Certified bond orders and spin densities of a seven-site cluster with 14 bonds in the Hubbard model

The seven sites have one orbital each, and the 14 bonds are 1–2–…–7, 1–3, 1–6, 1–7, 2–7, 3–7, 4–6, 4–7 and 5–7. The Hamiltonian is H = −t Σ hᵢⱼ + U Σ nᵢ↑nᵢ↓, where hᵢⱼ = Σσ (c†ᵢσ cⱼσ + h.c.) hops along a bond. Here t = −1 and U = 4, so energies are in units of |t|.

Consider the lowest state of this finite lattice model with four electrons and total spin S = Sᶻ = 1, or the equal mixture if there are several. We bound its expectation values of 12 local operators X, such as h₁₇, Sᶻ₇, n₂↑n₂↓ and S₁·S₆. A bond's order is ⟨hᵢⱼ⟩/2.

Bounds are rounded outwards (lower ones down, upper ones up, after a tiny safety margin that can shift even round values). Ratios and percentages come from the printed numbers.

The one-electron levels are −2, −1.525, −1.414, −0.631, 0, 1.414 and 4.156, so four free electrons close a shell below a gap of 0.111. Site by site, the frontier orbitals are (0.13, 0.37, 0.13, 0.13, 0.37, 0.13, −0.82) at −1.525 and (0.35, −0.50, 0.35, −0.35, 0.50, −0.35, 0) at −1.414. A numerical eigenvector of spin 1 over 245 determinants shows that the lowest triplet has ⟨H⟩ ≤ −6.0212, against −5.5705 for the best determinant found, a correlation energy of 0.4507. So that triplet's ⟨X⟩ lies between the least and greatest values over all moments that obey its ceiling on ⟨H⟩, make ⟨A†B⟩ a positive semidefinite matrix, and have ⟨A†Z⟩ = 0 for Z = Σnᵢ − 4 and the total Sᶻ − 1 and S⁺. Operators that lead to an impossible sector are set to annihilate the state. They are also invariant under the four permutations of the sites that preserve H. A and B run over 1, cᵢσ, nᵢ, nᵢ↑nᵢ↓, cᵢ↑cᵢ↓ and the spins Sᵢ and the families below, together with adjoints, spin-rotated images and i ↔ j.

level | added | moments | ⟨H⟩ ≥ | room under the ceiling | room/correlation energy | seconds for all X
1 | nᵢ↓cᵢ↑ on the 7 sites | 141 | −6.4265 | 0.4053 | 90% | 1.7
2 | Sᶻᵢcⱼ↑ + S⁻ᵢcⱼ↓ on the 14 bonds | 471 | −6.1743 | 0.1531 | 34% | 9.7
3 | Sᶻᵢcₖ↑ + S⁻ᵢcₖ↓ on the 7 pairs i, k two bonds apart; c†ᵢσ cⱼσ′ and cᵢσ cⱼσ′ on the 14 bonds; nᵢcⱼ↑ on the 14 bonds | 1479 | −6.0506 | 0.0294 | 6.5% | 140
4 | stationarity conditions, ⟨[H, A†B]⟩ = 0, true of any eigenstate, for A and B of the form cᵢ↑ or nᵢ↓cᵢ↑ | 1495 | −6.0465 | 0.0253 | 5.6% | 140

Each end of each interval on ⟨X⟩ has its own verified certificate.

X | free electrons | level 1 | level 2 | level 3 | level 4 | symmetry-averaged trial state
h₁₂ | −0.260 | [−0.68, −0.10] | [−0.53, −0.18] | [−0.345, −0.235] | [−0.331, −0.257] | −0.271
h₁₃ | −0.718 | [−0.93, 0.10] | [−0.85, −0.15] | [−0.786, −0.571] | [−0.757, −0.595] | −0.733
h₁₆ | −1.218 | [−1.27, −0.60] | [−1.17, −0.74] | [−1.091, −0.902] | [−1.048, −0.957] | −1.023
h₁₇ | −0.207 | [−0.56, 0.11] | [−0.40, 0.02] | [−0.267, −0.079] | [−0.208, −0.131] | −0.156
h₂₇ | −0.600 | [−1.06, 0.06] | [−0.86, −0.26] | [−0.694, −0.509] | [−0.675, −0.571] | −0.645
h₁₇ − h₁₆ | 1.011 | [0.09, 1.24] | [0.40, 1.11] | [0.668, 0.978] | [0.760, 0.906] | 0.867
Sᶻ₁ | 0.071 | [0.005, 0.199] | [0.022, 0.138] | [0.0419, 0.0776] | [0.0504, 0.0729] | 0.0540
Sᶻ₇ | 0.332 | [−0.16, 0.47] | [0.04, 0.42] | [0.242, 0.363] | [0.263, 0.325] | 0.310
n₁↑n₁↓ | 0.098 | [−0.001, 0.053] | [0.001, 0.048] | [0.0167, 0.0392] | [0.0222, 0.0328] | 0.0301
n₂↑n₂↓ | 0.000 | [−0.001, 0.054] | [−0.001, 0.022] | [−0.0001, 0.0044] | [−0.0001, 0.0033] | 0.0002
S₁·S₆ | −0.133 | [−0.40, 0.41] | [−0.27, −0.02] | [−0.213, −0.135] | [−0.200, −0.142] | −0.184
S₂·S₇ | 0.042 | [−0.46, 0.40] | [−0.14, 0.11] | [0.011, 0.063] | [0.015, 0.056] | 0.048

Level 1 proves that ⟨h₁₇⟩ > ⟨h₁₆⟩. Level 3 proves that the interaction lowers ⟨S₁·S₆⟩. Subtracting level 4's intervals of h₁₇ and h₁₆ would give [0.749, 0.917], 1.15 times as wide as bounding the difference itself.

A worse trial state raises the ceiling. At level 3 the interval for h₁₆ then grows like this:

ceiling raised by | room | interval | width/√room
0 | 0.0294 | [−1.091, −0.902] | 1.1
0.03 | 0.0594 | [−1.123, −0.854] | 1.1
0.09 | 0.1194 | [−1.166, −0.781] | 1.1
0.4 | 0.4294 | [−1.282, −0.535] | 1.1

From the first row to the third, the width goes as the room to the power 0.51, near the ½ expected if the least energy at fixed ⟨X⟩ is quadratic in ⟨X⟩.